Traces of powers of H for the XYZ model on an open chain of three sites

Each site has a spin ½ with Pauli matrices X, Y, Z, and a string is a product of these. From symmetries and four moments of the spectrum, bound the lowest eigenvalue E₀ of
  (a) H = −4X₁X₂ − 4X₂X₃ − 4Y₁Y₂ − 4Y₂Y₃ + Z₁Z₂ + Z₂Z₃
  (b) H = 2X₁X₂ + 2X₂X₃ − Y₁Y₂ − Y₂Y₃ + 3Z₁Z₂ + 3Z₂Z₃

Bounds are rounded outwards (lower ones down, upper ones up). Percentages come from the rounded numbers as printed.

(a) Let τ be the trace divided by 8, which picks out the constant term. Then τ(H) = 0 and τ(H²) = 16 + 16 + 16 + 16 + 1 + 1 = 66. The commuting pairs give
  2(−4X₁X₂)(−4X₂X₃) = 32X₁X₃
  2(−4X₁X₂)(−4Y₁Y₂) = −32Z₁Z₂
  2(−4X₁X₂)(Z₁Z₂) = 8Y₁Y₂
  2(−4X₂X₃)(−4Y₂Y₃) = −32Z₂Z₃
  2(−4X₂X₃)(Z₂Z₃) = 8Y₂Y₃
  2(−4Y₁Y₂)(−4Y₂Y₃) = 32Y₁Y₃
  2(−4Y₁Y₂)(Z₁Z₂) = 8X₁X₂
  2(−4Y₂Y₃)(Z₂Z₃) = 8X₂X₃
  2(Z₁Z₂)(Z₂Z₃) = 2Z₁Z₃
so H² = 66 + 32X₁X₃ − 32Z₁Z₂ + 8Y₁Y₂ − 32Z₂Z₃ + 8Y₂Y₃ + 32Y₁Y₃ + 8X₁X₂ + 8X₂X₃ + 2Z₁Z₃. Pairing equal strings, τ(H³) = −4·8 − 4·8 − 4·8 − 4·8 − 32 − 32 = −192 and τ(H⁴) = 66² + 32² + 32² + 8² + 32² + 8² + 32² + 8² + 8² + 2² = 8712.

By Samuelson's inequality, a value taken by a fraction w of a list is within √(variance·(1/w − 1)) of its mean. With w = 1/8, E₀ ≥ −√(66·7) = −√462 ≥ −21.4942. But X₁X₂X₃ and Z₁Z₂Z₃ commute with H and anticommute with each other, so every level is at least double. Then w = 1/4 and E₀ ≥ −3√22 ≥ −14.0713.

The same inequality holds for the spectrum of (H − 11/2)². For (H − a)², the mean is τ(H²) + a² and the variance is τ(H⁴) − τ(H²)² − 4aτ(H³) + 4a²τ(H²). Here the mean is 66 + 121/4 = 385/4 and the variance is 8712 − 4356 + 4224 + 7986 = 16566. So (E₀ − 11/2)² ≤ 385/4 + √(16566·3) = 385/4 + 3√5522, and E₀ ≥ −12.3657.

The best mixed state proportional to (H − b)² has as its energy the lower root of τ(H²)x² − τ(H³)x − τ(H²)². From 66x² + 192x − 4356 = 0, E₀ ≤ −9.7077. To do better, take the state (unnormalized, with Z = 1 on ↑):
  4|↑↑↓⟩ + 6|↑↓↑⟩ − 2|↑↓↓⟩ + 4|↓↑↑⟩ − 3|↓↑↓⟩ − 2|↓↓↑⟩ on sites 1, 2 and 3, with ⟨X₁X₂⟩ = ⟨Y₁Y₂⟩ = ⟨X₂X₃⟩ = ⟨Y₂Y₃⟩ = 12/17, ⟨Z₁Z₂⟩ = ⟨Z₂Z₃⟩ = −9/17
This gives ⟨H⟩ = −4·(12/17) − 4·(12/17) − 4·(12/17) − 4·(12/17) − 9/17 − 9/17 = −210/17 ≤ −12.3529.

Hence −12.3657 ≤ E₀ ≤ −12.3529, a gap of 0.10% of the trial energy's depth below the spectrum's mean (at 0). Numerically (uncertified) E₀ ≈ −12.3578, so the lower bound has 62% of the slack.

(b) Here τ(H²) = 4 + 4 + 1 + 1 + 9 + 9 = 28. The commuting pairs give
  2(2X₁X₂)(2X₂X₃) = 8X₁X₃
  2(2X₁X₂)(−Y₁Y₂) = 4Z₁Z₂
  2(2X₁X₂)(3Z₁Z₂) = −12Y₁Y₂
  2(2X₂X₃)(−Y₂Y₃) = 4Z₂Z₃
  2(2X₂X₃)(3Z₂Z₃) = −12Y₂Y₃
  2(−Y₁Y₂)(−Y₂Y₃) = 2Y₁Y₃
  2(−Y₁Y₂)(3Z₁Z₂) = 6X₁X₂
  2(−Y₂Y₃)(3Z₂Z₃) = 6X₂X₃
  2(3Z₁Z₂)(3Z₂Z₃) = 18Z₁Z₃
so H² = 28 + 8X₁X₃ + 4Z₁Z₂ − 12Y₁Y₂ + 4Z₂Z₃ − 12Y₂Y₃ + 2Y₁Y₃ + 6X₁X₂ + 6X₂X₃ + 18Z₁Z₃. Pairing equal strings, τ(H³) = 2·6 + 2·6 + 12 + 12 + 3·4 + 3·4 = 72 and τ(H⁴) = 28² + 8² + 4² + 12² + 4² + 12² + 2² + 6² + 6² + 18² = 1568.

With w = 1/8, E₀ ≥ −√(28·7) = −14. Again every level is at least double. Then w = 1/4 and E₀ ≥ −2√21 ≥ −9.1652.

The same inequality holds for the spectrum of (H − 7/2)². Here the mean is 28 + 49/4 = 161/4 and the variance is 1568 − 784 − 1008 + 1372 = 1148. So (E₀ − 7/2)² ≤ 161/4 + √(1148·3) = 161/4 + 2√861, and E₀ ≥ −6.4467.

From 28x² − 72x − 784 = 0, E₀ ≤ −4.1597. To do better, start from the uniform mixture with Z₁Z₂ = Z₂Z₃ = −1. With c = cos θ and s = sin θ, U = exp(iθG/2) has U†PU = cP + i·sPG if P anticommutes with G. Apply U in turn for
  G = X₁Y₂Z₃, c₁ = 24/25, s₁ = −7/25
  G = Z₁Y₂X₃, c₂ = 12/13, s₂ = −5/13
Only products of the fixed strings have nonzero means in the starting state, so ⟨X₁X₂⟩ = s₁ = −7/25, ⟨X₂X₃⟩ = s₂ = −5/13, ⟨Y₁Y₂⟩ = s₁c₂ = −84/325, ⟨Y₂Y₃⟩ = c₁s₂ = −24/65, ⟨Z₁Z₂⟩ = −c₂ = −12/13, ⟨Z₂Z₃⟩ = −c₁ = −24/25. This gives ⟨H⟩ = 2·(−7/25) + 2·(−5/13) + 84/325 + 24/65 + 3·(−12/13) + 3·(−24/25) = −2064/325 ≤ −6.3507.

Hence −6.4467 ≤ E₀ ≤ −6.3507, a gap of 1.5% of the trial energy's depth below the spectrum's mean (at 0). Numerically E₀ ≈ −6.4038, so the upper bound has 55% of the slack.